Chiral XY chain with a biquadratic coupling in the potential 1.5(1 − cos x) + 0.4(1 − cos 3x)

An infinite classical chain has planar spins at angles xᵢ, and H = Σ [W(xᵢ₊₁ − xᵢ) + V(xᵢ)], with W(d) = 1 − cos(d − a) + 0.5(1 − cos 2d) and V(x) = 1.5(1 − cos x) + 0.4(1 − cos 3x). Bound the least energy per site, E₀, over all configurations and mean twists, for a = 40°, 70°, 90°, 125°, 135° and 160°.

Bounds are rounded outwards (lower ones down, upper ones up) after allowing for numerical error, so even a round value can move by one in the last place. Gaps come from the printed bounds.

Give the link from x to y the energy W(y − x) + (V(x) + V(y))/2 + u(y) − u(x). For any bounded u the last two terms telescope, so the cheapest link bounds E₀ from below. The symmetry (x, y) → (−y, −x) allows an odd u, so take u = Σ bₘ sin mx, with m = 1 to n. A linear program chooses the bₘ, and interval arithmetic on a refined grid, with a bound on the curvature between its points, proves each minimum. By periodicity only |y − x − a| ≤ π matters.

For a = 40°, the trial state, from a search of periodic ones, has every x = 0°. It gives E₀ ≤ 0.23396. With u = 0 a cheapest link runs from about −5° to 5°, and changes sin x by 0.17, which a chain cannot do on average. Percentages are relative to the upper bound.

n | bₘ | lower bound | gap
0 | – | 0.1829 | 22%
1 | 0.66 | 0.23391 | 0.021%

For a = 70°, the trial state has every x = 0°. It gives E₀ ≤ 0.65798, while states with mean steps of 51.4° and 60° lie 94% and 109% higher (such comparisons use unrounded energies, and omit rivals with periods over 7 sites, which can lie closer or slightly lower). With u = 0 a cheapest link runs from about −7° to 7°, and changes sin x by 0.24.

n | bₘ | lower bound | gap
0 | – | 0.536 | 19%
1 | 0.95 | 0.65796 | 0.0030%

For a = 90°, the trial state has every x = 0°. It gives E₀ ≤ 1.00001, while states with mean steps of 51.4° and 60° lie 43% and 51% higher. With u = 0 a cheapest link runs from about −9° to 9°, and changes sin x by 0.31.

n | bₘ | lower bound | gap
0 | – | 0.848 | 15%
1 | 0.88 | 0.99780 | 0.22%
2 | 0.89, 0.05 | 0.99998 | 0.0030%

For a = 125°, the trial state has every x = 0°. It gives E₀ ≤ 1.57358, while states with mean steps of 51.4° and 60° lie 9.6% and 11% higher. With u = 0 a cheapest link runs from about −9° to 9°, and changes sin x by 0.31.

n | bₘ | lower bound | gap
0 | – | 1.449 | 7.9%
1 | 0.357 | 1.5343 | 2.5%
2 | 0.37, 0.22 | 1.57356 | 0.0013%

For a = 135°, the trial state has every x = 0°. It gives E₀ ≤ 1.70711, while states with mean steps of 51.4° and 60° lie 5.3% and 6.1% higher. With u = 0 a cheapest link runs from about −8° to 8°, and changes sin x by 0.28.

n | bₘ | lower bound | gap
0 | – | 1.6099 | 5.7%
1 | 0.238 | 1.6637 | 2.5%
2 | 0.24, 0.23 | 1.70709 | 0.0012%

For a = 160°, the trial state takes x = 27.1°, 226.4° and repeats 360° further on, a mean step of 180°. It gives E₀ ≤ 1.79027, while states with mean steps of 154.3° and 144° lie 3.0% and 4.1% higher. With u = 0 a cheapest link runs from about −130° to 24°, and changes sin x by 1.2. A step is skipped if the linear program's unrounded optimum gains under 0.1% on the step before.

n | bₘ | lower bound | gap
0 | – | 1.659 | 7.3%
1 | 0.094 | 1.7645 | 1.4%
2 | 0.076, −0.123 | 1.7761 | 0.79%
3 | – | gains under 0.1% | –
5 | not listed | 1.79015 | 0.0067%

The lower bounds took 3 s.